The saturation field of the Kondo–Heisenberg model on the lattice of corner-sharing octahedra

Spin-½ electrons move on an infinite three-dimensional lattice with sites A, B and C in each cell. Each site i also has a localized spin ½, labelled i′. Each cell's bonds, with the far end's cell offset in brackets, are A–B, A–C, B–C, A–B(1,0,0), A–C(1,0,0), B–A(0,1,0), B–C(0,1,0), C–A(0,0,1), C–B(0,0,1), A–C(1,0,−1), A–B(1,−1,0), B–C(0,1,−1). Each site has eight bonds.

  H = Σ_bonds [−t T_ij + J′ S_i′·S_j′] + Σ_sites J_K S_i·S_i′,

with T_ij = Σ_σ (c†_iσ c_jσ + h.c.), n_i = n_i↑ + n_i↓ and S_i the spin at i. Here t = 1, J′ = 2 and J_K = −8. There is n = 1 electron per site. A field adds −ω times the total Sᶻ. What is the least ω = ω_c at which the state with all spins up is a ground state?

Bounds are rounded outwards (lower ones down, upper ones up), and Lanczos's values of Δ up. Percentages come from the printed bounds.

A lower bound on ω_c. The polarized state cannot hop, and is an eigenstate of H with energy 0 per site. If one flipped spin changes H by Δ, a dilute gas of them wins for ω < −Δ. Apply −S⁻_A − 3 S⁻_A′ + S⁻_C + 3 S⁻_C′, summed over the cells R with phase exp(ik·R) at k = (0, 0, 0). Lanczos's recursion from this state has the diagonal elements −9.2, 6.325, 1405/664, ≈5.4720, ≈2.6838 and squared couplings 2.56, 58.359375, ≈19.669, ≈51.109. Numbers marked ≈ are rounded from exact fractions, which the later steps use. Two vectors give Δ = −1.4375 − √(385641/6400 + 2.56) ≤ −9.3631, and further ones −9.4389, −9.4538 and −9.4613.
A larger basis has every configuration, up to translation, that H reaches in a few steps from a flip within one site. With 120 of them, the lowest Δ is about −9.446 at k = (0, 0, 0), −9.444 at (0, 0, π/2), −9.442 at (0, 0, π), −8.414 at (0, π, π/2), −6.081 at (0, π, π), −6.839 at (2π/3, 2π/3, 2π/3) and −5.980 at (π, π, π). At k = (0, 0, 0) the proved bounds are:
steps | configurations | ω_c is at least
1 | 30 | 9.3944
2 | 120 | 9.4455
3 | 324 | 9.4597
4 | 702 | 9.4634
The flip can also fall apart. A hole at k = (0, 0, 0) changes H by at most −2.0000, and a distant down electron at k = (0, 0, 0) by at most −6.0000, so ω_c ≥ 8, which is no better.

An upper bound. Spread the terms of one cell of H − ωSᶻ − μ Σ n_i over equivalent places in a cluster operator h. The whole is then a positive sum of symmetric copies of h, so if all spins up is lowest in each, it is an exact ground state. The table has the least ω for which this was proved, with each type of term's total shared equally and with the shares optimized. All sites are equivalent. Sites are named by position, so B100 is site B of cell (1,0,0).
row | sites | bonds | equal weights | optimized | excess over 9.4634 | seconds
(a) | A000 B000 | 1 | 14.946 | 14.946 | 58% | <0.1
(b) | A000 B000 C000 | 3 | 10.610 | 10.610 | 12% | <0.1
(c) | A011 B101 C110 A111 | 5 | 11.286 | 10.381 | 9.7% | 0.7

Row (a), with sites numbered from 1 as listed, has bonds 12. At ω = 14.95 and μ = 0, take
  h = −12 T_12 − 24(S_1·S_1′ + S_2·S_2′)/2 + 24 S_1′·S_2′ − 44.85(Sᶻ_1 + Sᶻ_2)/2 − 44.85(Sᶻ_1′ + Sᶻ_2′)/2.
All spins up has −44.85. With Sᶻ lower by ½, 1, 3/2, … the lowest levels exceed that by about 2.21, 0.007, 3.14, 1.95, 25.57, 44.86, 69.49, 89.70. So ω_c ≤ 14.95. The table's 14.946 has a separate certificate, not shown, with less rounded coefficients.

Row (b) has bonds 12 13 23. At ω = 10.61 and μ = −0.738, take
  h = −12(T_12 + T_13 + T_23)/3 − 24(S_1·S_1′ + S_2·S_2′ + S_3·S_3′)/3 + 24(S_1′·S_2′ + S_1′·S_3′ + S_2′·S_3′)/3 + 2.214(n_1 + n_2 + n_3)/3 − 31.83(Sᶻ_1 + Sᶻ_2 + Sᶻ_3)/3 − 31.83(Sᶻ_1′ + Sᶻ_2′ + Sᶻ_3′)/3.
All spins up has −29.616. The levels exceed that by about 0.04, 0.0006, 0.60, 0.60, 2.78, 10.85, 13.39, 21.82, 32.43, 42.44, 53.09, 63.66. So ω_c ≤ 10.61.

Row (c) has bonds 12 13 23 24 34. At ω = 10.39 and μ = −1.136, take
  h = −8(T_12 + T_13 + T_24 + T_34)/4 − 4 T_23 − 5.542(S_1·S_1′ + S_4·S_4′)/2 − 18.458(S_2·S_2′ + S_3·S_3′)/2 + 16.018(S_1′·S_2′ + S_1′·S_3′ + S_2′·S_4′ + S_3′·S_4′)/4 + 7.982 S_2′·S_3′ + 0.678(n_1 + n_4)/2 + 2.73(n_2 + n_3)/2 − 9.482(Sᶻ_1 + Sᶻ_4)/2 − 21.688(Sᶻ_2 + Sᶻ_3)/2 − 10.906(Sᶻ_1′ + Sᶻ_4′)/2 − 20.264(Sᶻ_2′ + Sᶻ_3′)/2.
All spins up has −27.762. The levels exceed that by about 0.16, 0.007, 0.44, 0.49, 1.59, 2.87, 4.63, 6.46, 8.57, 14.34, 16.84, 22.93, 33.33, 42.01, 53.86, 62.34. So ω_c ≤ 10.39. The table's 10.381 has a separate certificate.

Row (c) is best, and equal weights reach only 10.61. Result: 9.4634 ≤ ω_c ≤ 10.381. So no larger complex can lie more than 0.9176 per flip below the best of the trial states. The upper bound comes from the separate certificate for row (c).